Bounds on the spread of a 7a₁ hole in F₂SiO

F₂SiO is planar (yz), with Si–O in that order along the twofold axis z. It has Si–F = 1.59 Å, Si–O = 1.52 Å and ∠FSiO = 128°. Ĥ is the Coulomb Hamiltonian of 24 electrons (16 more are frozen) in 14 orbitals: 6a₁² 3b₂² 7a₁² 8a₁² 4b₂² 9a₁² 2b₁² 1a₂² 5b₂² 10a₁² 6b₂² 3b₁² of Hartree–Fock (RHF) in cc-pVDZ, and the lowest 2 of the 4 virtual combinations closest to the STO-3G space. Its rounded integrals define a finite-basis problem, not the continuum one. Energies are in eV, with totals counted from E(RHF) = −562.768 Eh. The Fock levels are 6a₁ −45.49 (87% on F), 3b₂ −44.88 (92% on F), 7a₁ −34.95 (80% on O), 8a₁ −22.70 (79% on F), 4b₂ −20.82 (87% on F), 9a₁ −20.25 (93% on F), 2b₁ −20.13 (89% on F), 1a₂ −19.32 (100% on F), 5b₂ −18.92 (99% on F), 10a₁ −15.49 (79% on O), 6b₂ −13.45 (89% on O), 3b₁ −13.35 (83% on O), 4b₁ 4.94 (76% on Si) and 11a₁ 5.74 (62% on Si). Percentages are uncertified weights of orbitals on sets of like atoms and, below, of vectors in excitations i → a of the RHF determinant (only the largest are listed).

ψ is the lowest of 861 ¹A₁ states (in C₂v). An electron is suddenly removed from 7a₁. Bound the probability F(t) that the ion is left less than t above ψ, from k Lanczos steps on the normalized hole state. Their diagonal and off-diagonal elements a_k and b_k are fixed by its first 2k energy moments (ψ comes from an untimed, verified diagonalization). Bounds are rounded outwards. Widths are taken from the printed bounds; other table entries, intermediate steps and diagnostics use unrounded values.

The 7a₁ spin orbital has occupation 0.9991, and its hole spreads over 4840 ²A₁ states with mean a₁ = 35.616, against Koopmans' 34.95. The variance, b₁² = 6.702², is 43% 7a₁ 3b₁ → 4b₁, 30% 7a₁ 10a₁ → 11a₁ and 12% 7a₁² → 11a₁. By Cantelli, F(28) ≤ 6.702²/(6.702² + 7.616²) ≈ 0.437 and F(52) ≥ 16.384²/(6.702² + 16.384²) ≈ 0.856.

With a₂ = 55.707 and b₂ = 13.776, the orthonormal polynomials at t = 40 are p₁ = 4.384/6.702 = 0.6541 and p₂ = (−15.707×0.6541 − 6.702)/13.776 = −1.2323. So a line at 40 can hold at most 1/(1 + 0.6541² + 1.2323²) ≈ 0.340. It does so when the Lanczos matrix is extended to 3×3 with the diagonal element 40 − 13.776×0.6541/(−1.2323) ≈ 47.3, which gives the rounded weights 0.6308 at 31.8, 0.3394 at 40 and 0.0298 at 66.9. By the Chebyshev–Markov–Stieltjes inequalities, its weight below t, without and with that line, encloses the true one: F(40) is in [0.630, 0.971]. No gap is needed.

The chain goes on with (a, b) = (68.0, 22.1), (62.9, 33.3), …, and 32 steps take 320 ms. The table bounds F(t), and its last row the most that any cell of a fine partition of the energy axis can hold:
t | k = 1 | k = 2 | k = 4 | k = 8 | k = 16 | k = 32
28 | [0, 0.437] | [0, 0.182] | [0, 0.071] | [0, 0.046] | [0, 0.025] | [0, 0.009]
32 | [0, 0.775] | [0, 0.674] | [0, 0.612] | [0, 0.516] | [0.022, 0.347] | [0.075, 0.199]
34 | [0, 0.946] | [0.001, 0.938] | [0.071, 0.900] | [0.126, 0.887] | [0.150, 0.881] | [0.205, 0.866]
36 | [0.002, 1] | [0.204, 0.959] | [0.424, 0.923] | [0.555, 0.904] | [0.737, 0.889] | [0.821, 0.883]
38 | [0.111, 1] | [0.468, 0.966] | [0.619, 0.937] | [0.719, 0.912] | [0.838, 0.891] | [0.871, 0.884]
40 | [0.299, 1] | [0.630, 0.971] | [0.713, 0.948] | [0.788, 0.920] | [0.862, 0.894] | [0.878, 0.885]
44 | [0.609, 1] | [0.778, 0.981] | [0.802, 0.969] | [0.845, 0.938] | [0.875, 0.908] | [0.880, 0.893]
52 | [0.856, 1] | [0.876, 0.998] | [0.890, 0.994] | [0.897, 0.992] | [0.910, 0.985] | [0.922, 0.975]
any one line | ≤ 1 | ≤ 0.94 | ≤ 0.88 | ≤ 0.85 | ≤ 0.77 | ≤ 0.71

Diagonalization (uncertified) finds the main lines 0.070 at 30.00 (45% 10a₁ 3b₁ → 4b₁), 0.089 at 33.36 (29% 4b₂ 1a₂ → 4b₁), 0.13 at 33.42 (14% 7a₁ hole) and 0.32 at 33.72 (33% 7a₁ hole). The widest interval left, at t = 34, is 0.28 eV from the line at 33.72. No line has half the weight, but 32 steps do not prove it.

For each hole, the same bounds on F at a window's two ends bound the weight in it:
hole | occupation | a₁ | b₁ | k | heaviest Ritz line | window | weight in it
6a₁ | 1.000 | 45.40 | 6.51 | 32 | 0.863 at 43.63 | 42 to 46 | [0.822, 0.919]
3b₂ | 1.000 | 44.80 | 6.64 | 32 | 0.880 at 43.03 | 41 to 45 | [0.841, 0.917]
7a₁ | 0.999 | 35.62 | 6.70 | 32 | 0.645 at 33.57 | 32 to 36 | [0.623, 0.807]
8a₁ | 0.998 | 22.65 | 5.77 | 32 | 0.912 at 21.22 | 19 to 23 | [0.910, 0.917]
4b₂ | 0.999 | 20.74 | 6.09 | 32 | 0.928 at 19.32 | 17 to 21 | [0.928, 0.930]
9a₁ | 1.000 | 20.19 | 6.30 | 32 | 0.920 at 18.55 | 17 to 21 | [0.918, 0.921]
2b₁ | 0.998 | 20.06 | 6.09 | 32 | 0.927 at 18.60 | 17 to 21 | [0.926, 0.928]
1a₂ | 0.999 | 19.24 | 6.35 | 32 | 0.934 at 17.75 | 16 to 20 | [0.933, 0.935]
5b₂ | 1.000 | 18.87 | 6.50 | 32 | 0.931 at 17.31 | 15 to 19 | [0.930, 0.933]
10a₁ | 0.993 | 16.22 | 6.33 | 32 | 0.890 at 14.19 | 12 to 16 | [0.889, 0.891]
6b₂ | 1.000 | 14.09 | 6.06 | 32 | 0.888 at 12.08 | 10 to 14 | [0.887, 0.889]
3b₁ | 0.986 | 14.05 | 5.92 | 32 | 0.910 at 12.34 | 10 to 14 | [0.909, 0.911]